Temple's bound for an excited level of HeH₅⁶⁺ as a piece of the triangular lattice

Nuclei 1–6, of charges 1, 2, 1, 1, 1, 1, are fixed in the xy plane at (0,1), (1,0), (3,0), (4,1), (6,1) and (8,1), with x in units of 0.5 and y in units of 0.5√3. An electron in ℝ³, at distances r₁, …, r₆ from them, has H = −½Δ − 1/r₁ − 2/r₂ − 1/r₃ − 1/r₄ − 1/r₅ − 1/r₆ in atomic units. We enclose the lowest level E that transforms like z under Cs, about the centroid, from a trial function's mean ⟨H⟩ and variance σ².

Bounds are rounded outwards (lower ones down, upper ones up), and gaps come from the printed numbers. Each basis's ⟨H⟩ and Eckart's numerator are rounded up, and ρ and Eckart's denominator down.

The point group is Cs, and no two sites are equivalent. The distances, which the sums use unrounded, are
site | to 1 | to 2 | to 3 | to 4 | to 5 | to 6 | others' charge/distance, summed
1 | 0 | 1 | 1.73 | 2 | 3 | 4 | 3.66
2 | 1 | 0 | 1 | 1.73 | 2.65 | 3.61 | 3.23
3 | 1.73 | 1 | 0 | 1 | 1.73 | 2.65 | 4.53
4 | 2 | 1.73 | 1 | 0 | 1 | 2 | 4.15
5 | 3 | 2.65 | 1.73 | 1 | 0 | 1 | 3.67
6 | 4 | 3.61 | 2.65 | 2 | 1 | 0 | 2.68

All trial functions below have E's symmetry. If ρ is at most the next level of that symmetry, then ⟨(H−E)(H−ρ)⟩ ≥ 0, so E ≥ ⟨H⟩ − σ²/(ρ − ⟨H⟩) once ⟨H⟩ < ρ. Birman–Schwinger with N Sturmian shells on each of the 6 sites and a bounded tail certifies these floors under the first three such levels:
N | lowest | second | third | time
2 | −3.81 | −3.41 | −3.14 | 30 ms
4 | −3.01 | −2.39 | −2.00 | 30 ms
6 | −2.93 | −2.28 | −1.92 | 90 ms
8 | −2.92 | −2.26 | −1.91 | 0.5 s
11 | −2.912 | −2.252 | −1.904 | 4.8 s
So take ρ = −2.26.

Now give each site Gaussians with exponents 0.025×2.5ʲ, j = 0–16 for p, 0–7 for d and 2–5 for f, and keep their combinations of that symmetry; the interval integrals take 29 s. Temple uses the Ritz vector, and Lehmann's bound is Temple's maximized over the basis, which grows in j or in angular momentum, whichever gives the smaller σ². The split is the percentage of σ² within 0.08 of a site, from 0.08 to 0.8, and beyond 0.8 (uncertified).
basis | size | ⟨H⟩ | σ² ≤ | split | Temple | Lehmann | its gap/(−E)
p, j≤4 | 30 | −2.885 | 0.153 | 1/63/36 | −3.13 | −3.06 | 6.0%
p, j≤6 | 42 | −2.8947 | 0.0608 | 3/44/53 | −2.991 | −2.967 | 2.5%
pd, j≤6 | 126 | −2.9100 | 0.0116 | 14/72/14 | −2.928 | −2.924 | 0.48%
pd, j≤8 | 150 | −2.91014 | 0.00295 | 17/33/50 | −2.9147 | −2.9143 | 0.14%
pdf, j≤8 | 222 | −2.91037 | 0.000890 | 61/25/14 | −2.9118 | −2.9117 | 0.046%
pdf, j≤11 | 240 | −2.910374 | 0.000200 | 6/32/62 | −2.91069 | −2.91066 | 0.0098%
pdf, j≤16 | 270 | −2.910374 | 0.000189 | 1/33/66 | −2.91067 | −2.91064 | 0.0091%
In the last row Temple's bound is 0.000189/0.650 ≈ 0.00029 under ⟨H⟩, and beats the Sturmian floor −2.912.

Raising the top exponent from 38 to 596 divides σ² by 4.5 and lifts Temple's bound by 0.0011, while the unrounded ⟨H⟩ moves by 1×10⁻⁶.

Leaving out some of the 270 functions moves the two unrounded bounds as follows:
left out | ⟨H⟩ rises by | Lehmann falls by
j>8 | 1.1×10⁻⁶ | 0.0010
exponents up to 0.0625 | 2.5×10⁻⁶ | 1.3×10⁻⁵
d | 0.0022 | 0.019
f | 0.00023 | 0.0026
those on {1} | 0.00037 | 0.0037
those on {2} | 0.0042 | 0.013
those on {3} | 0.0011 | 0.023
those on {4} | 0.00046 | 0.0067
those on {5} | 9.3×10⁻⁵ | 0.0011
those on {6} | 6.6×10⁻⁶ | 0.00013

The second level's floor from N = 2, −3.41, is under E itself and can't serve as ρ. With ρ = −2.39 from N = 4, Temple's last gap would be 0.00036 in place of 0.00029. Lehmann's method with two levels under ρ = −1.91 gives E ≥ −2.91055. Its floor for the second level of this symmetry, with the second Ritz value, puts that level in [−2.25017, −2.24991], which is [0.66020, 0.66064] above E. By Eckart's inequality, at most (⟨H⟩ − E)/(ρ − E) ≤ 0.00018/0.650 ≤ 0.00028 of the last Ritz vector's squared norm lies outside the true state. Altogether −2.91055 ≤ E ≤ −2.910374.